Lowest energy at 6 flux quanta per cell in a rectangular lattice with plane group p2mg

A spinless charge in the infinite plane has H = (−i∇ − A)² + V, with

V = −C₁ + C₂
C₁ = sin x sin y
C₂ = cos 2x cos y

The coordinates are the phases bᵢ·r of the cell's reciprocal basis, so ∇² = ∂x² + 1.5∂y², with energies in units of ħ²b₁²/2m. Reciprocal vectors G = (h, j) have integer entries, and |G|² = h² + 1.5j². Lengths are in units of 1/b₁. The field B = curl A is uniform, and B times the cell's area is 2π × 6. Bound the bottom E₀ of the spectrum.

Bounds are rounded outwards (lower ones down, upper ones up) unless marked ≈, and the factors exp(−X/2) and √(1 − exp(−X)) below are rounded up. Percentages come from the printed numbers.

The cell's area is 4π²/√1.5, so B ≈ 1.1695452, and without V the Landau levels are (2n + 1)B. Term by term V ≥ −(1×1 + 1×1) = −2, and subdividing the cell proves V ≥ v = −1.42. Hence E₀ ≥ B + v ≥ −0.251. By the diamagnetic inequality, E₀ is also at least its value with no field, which plane waves put above −0.142. To mix the two, let K = (−i∇ − A)² ≥ B and write H = 0.7K + (0.3K + V). The bracket is at least the bottom of −0.3∇² + V, which plane waves put above −0.399. So E₀ ≥ 0.7B − 0.399 ≥ 0.419, better than either.

Let P project on the lowest Landau level. It turns a wave exp(iG·r) into exp(−X/2) times a unitary, with X = |G|²/2B. These are the waves of V and V²:

wave | G² | sum of coefficients' sizes ≤ | X | exp(−X/2) ≤
C₁ | 2.5 | 1 | 1.0688 | 0.587
C₂ | 5.5 | 1 | 2.351 | 0.309
C₃ = cos 2x | 4 | 1 | 1.71 | 0.426
C₅ = sin x sin 2y | 7 | 1 | 2.993 | 0.224
C₆ = cos 2x cos 2y | 10 | 1 | 4.28 | 0.118
C₇ = sin 3x sin 2y | 15 | 1 | 6.41 | 0.041
C₈ = cos 4x | 16 | 1 | 6.84 | 0.033
C₉ = cos 4x cos 2y | 22 | 1 | 9.41 | 0.010

So ‖PVP‖ ≤ 1×0.587 + 1×0.309 = 0.896. Each wave leaks out of the level with amplitude √(1 − exp(−X)), so the squared coupling to higher levels is at most (1×0.811 + 1×0.952)² ≤ 3.109. It's also at most ‖PV²P‖, and
V² = 0.5 − 0.25 C₃ + 0.5 C₅ + 0.25 C₆ − 0.5 C₇ + 0.25 C₈ + 0.25 C₉
makes that at most 0.5 + 0.25×0.426 + 0.5×0.224 + 0.25×0.118 + 0.5×0.041 + 0.25×0.033 + 0.25×0.01 ≤ 0.780. The two blocks of H are at least B − 0.896 ≥ 0.2735 and 3B + v ≥ 2.0886. The 2×2 matrix with that diagonal and squared coupling 0.78 gives E₀ ≥ −0.086, which is no improvement. From above, the level's Gaussian state damps each wave by exp(−X). Centred at (1/2, 1/3)π, where C₁ ≈ 0.866 and C₂ ≈ −0.500, it gives E₀ ≤ 0.825.

The unitaries for (1, 0) and (0, 1) commute up to exp(±2πi × 1/6), so they reduce to 6×6 clock and shift matrices, times phases exp(iθ₁) and exp(iθ₂). Now let P keep N levels. At each θ, Ritz's method gives an upper bound. Any E < (2N + 1)B + v is a lower one if no eigenvalue falls below it on subtracting [PV²P − (PVP)²]/[(2N + 1)B + v − E] (Schur). The best state's energy is stationary in θ, so a grid of half-spacing δ misses it by at most ½Σ|V(G)|(|h| + |j|)²δ² ≈ 6.50δ², an allowance that the lower bounds include.

N | (2N + 1)B + v | E₀ ≥ | E₀ ≤ | width/(B − E₀) | allowance for θ | time
1 | 2.09 | 0.492 | 0.710 | 42% | 0.0055 | 0.1 s
2 | 4.43 | 0.618 | 0.681 | 12% | 0.00061 | 0.7 s
4 | 9.11 | 0.6445 | 0.6544 | 1.9% | 6.8×10⁻⁵ | 1.1 s
8 | 18.46 | 0.64663 | 0.64678 | 0.029% | 6.8×10⁻⁵ | 2.5 s
14 | 32.50 | 0.646647 | 0.646716 | 0.013% | 6.8×10⁻⁵ | 6.6 s

So 0.646647 ≤ E₀ ≤ 0.646716, and the lattice lowers the energy by between 0.522829 and 0.522899. The lowest level's upper bound alone finds 88% of the proved 0.522829. At other fields:

flux quanta | B | E₀ | B − E₀
0 | 0 | [−0.142, −0.141] | [0.141, 0.142]
3 | 0.5848 | [0.231, 0.234] | [0.350, 0.354]
6 | 1.1695452 | [0.646647, 0.646716] | [0.522829, 0.522899]
12 | 2.3391 | [1.602, 1.605] | [0.734, 0.738]